Freezing one spin at a time: a lower bound for tropolone in the Hubbard model

The molecule is C₇H₆O₂, with the SMILES O=C1C=CC=CC=C1O. Its nine heavy atoms, numbered in that order, have one π orbital each, and the nine bonds are 1–2–…–9 and 2–8. The Hamiltonian is H = −t Σ hᵢⱼ + Σ εᵢnᵢ + U Σ nᵢ↑nᵢ↓, where hᵢⱼ = Σσ (c†ᵢσ cⱼσ + h.c.) hops along a bond. Here t = 1 and U = 2, so energies are in units of t. The site energy εᵢ is −1 on oxygen 1, −3 on oxygen 9, and 0 elsewhere.

We bound E₀, the lowest energy of this finite lattice model with 10 π electrons, from below using only 9×9 matrices.

Bounds are rounded outwards (lower ones down, upper ones up), unless marked “about”. Gaps and percentages come from the printed numbers.

The Hückel levels are −3.375, −2.102, −1.618, −1.171, −0.647, 0.524, 0.618, 1.810 and 1.961, so 10 free electrons close a shell below a gap of 1.171. Minimizing the one-body part and the interaction separately gives about −15.83. From above, the best determinant found gives −11.682 and a Lanczos vector of spin 0 over 15,876 determinants gives E₀ ≤ −12.182, a correlation energy of 0.500.

Every multiplet has a state with five electrons of each spin. Write H = H↑ + H↓, where H↑ has the up spins' one-body terms and half of the interaction. The down electrons don't move in H↑ (a Falicov–Kimball model), so its minimum is found by freezing them on five atoms, raising those by 1, and filling the lowest five levels. H↓ has the same minimum. There are 126 patterns, and all were bounded in interval arithmetic in <0.01 s. These are the lowest eight and the highest two. A bond is cut if just one of its ends holds a frozen electron.

frozen on | equivalent patterns | bonds cut | moving electrons there | energy ≥
{2, 4, 6, 7, 8} | 1 | 6 | 1.77 | −6.9298
{2, 3, 4, 6, 8} | 1 | 6 | 1.78 | −6.9183
{2, 4, 5, 6, 8} | 1 | 6 | 1.81 | −6.9101
{2, 3, 5, 7, 8} | 1 | 6 | 1.80 | −6.8876
{2, 4, 5, 6, 7} | 1 | 5 | 1.81 | −6.8779
{2, 3, 4, 5, 7} | 1 | 5 | 1.80 | −6.8760
{2, 4, 5, 7, 8} | 1 | 6 | 1.85 | −6.8732
{2, 3, 5, 6, 8} | 1 | 6 | 1.86 | −6.8674
{1, 2, 3, 4, 9} | 1 | 3 | 2.88 | −5.8806
{1, 5, 6, 7, 9} | 1 | 4 | 2.85 | −5.8716

With {2, 4, 6, 7, 8} frozen, the filled levels are −3.268, −1.689, −1.208, −0.562 and −0.203, and the next is 1.124. Before rounding, the filled levels add up to the table's first energy, so E₀ ≥ 2×(−6.9298) = −13.8596. That closes 54% of the distance from −15.83 to the upper bound and leaves 336% of the correlation energy.

Nothing yet makes the frozen and the moving electrons share one density, as the two spins do at Sᶻ = 0 in any multiplet. Adding Σ wᵢ(nᵢ↑ − nᵢ↓) to H↑ and subtracting it from H↓ leaves H unchanged, and keeps the halves mirror images. A moving electron now pays wᵢ and a frozen one −wᵢ. The table gives densities per spin and atom for the pattern above, each rounded on its own, and tuned values of w, with w₁ = 0.

atom | frozen | moving | trial state | w
1 | 0 | 0.91 | 0.72 | 0
2 | 1 | 0.32 | 0.46 | −0.34
3 | 0 | 0.68 | 0.48 | −0.42
4 | 1 | 0.30 | 0.48 | −0.41
5 | 0 | 0.67 | 0.49 | −0.41
6 | 1 | 0.33 | 0.48 | −0.43
7 | 1 | 0.45 | 0.50 | −0.35
8 | 1 | 0.37 | 0.45 | −0.44
9 | 0 | 0.97 | 0.95 | 0.17

lowest patterns now | bonds cut | filled levels' sum ≥ | Σw over the pattern | energy ≥
{1, 3, 5, 7, 9} | 8 | −7.2066 | −1.01 | −6.1966
{2, 3, 5, 7, 9} | 8 | −7.5452 | −1.35 | −6.1952
{1, 4, 6, 8, 9} | 7 | −7.3022 | −1.11 | −6.1922
{2, 4, 5, 7, 9} | 8 | −7.5304 | −1.34 | −6.1904
{1, 2, 4, 8, 9} | 4 | −7.2091 | −1.02 | −6.1891
{1, 2, 3, 5, 7} | 6 | −7.7082 | −1.52 | −6.1882

So E₀ ≥ 2×(−6.1966) = −12.3932, and the gap shrinks by 87%, to 42% of the correlation energy. For other electron numbers N the same steps give:

U | N | a lowest pattern at w = 0 | bonds cut | E₀ ≥ | with tuned w | E₀ ≤ (determinant)
2 | 8 | {2, 3, 5, 8} | 6 | −14.469 | −13.085 | −12.447
2 | 12 | {2, 4, 5, 6, 7, 8} | 4 | −10.201 | −9.235 | −8.569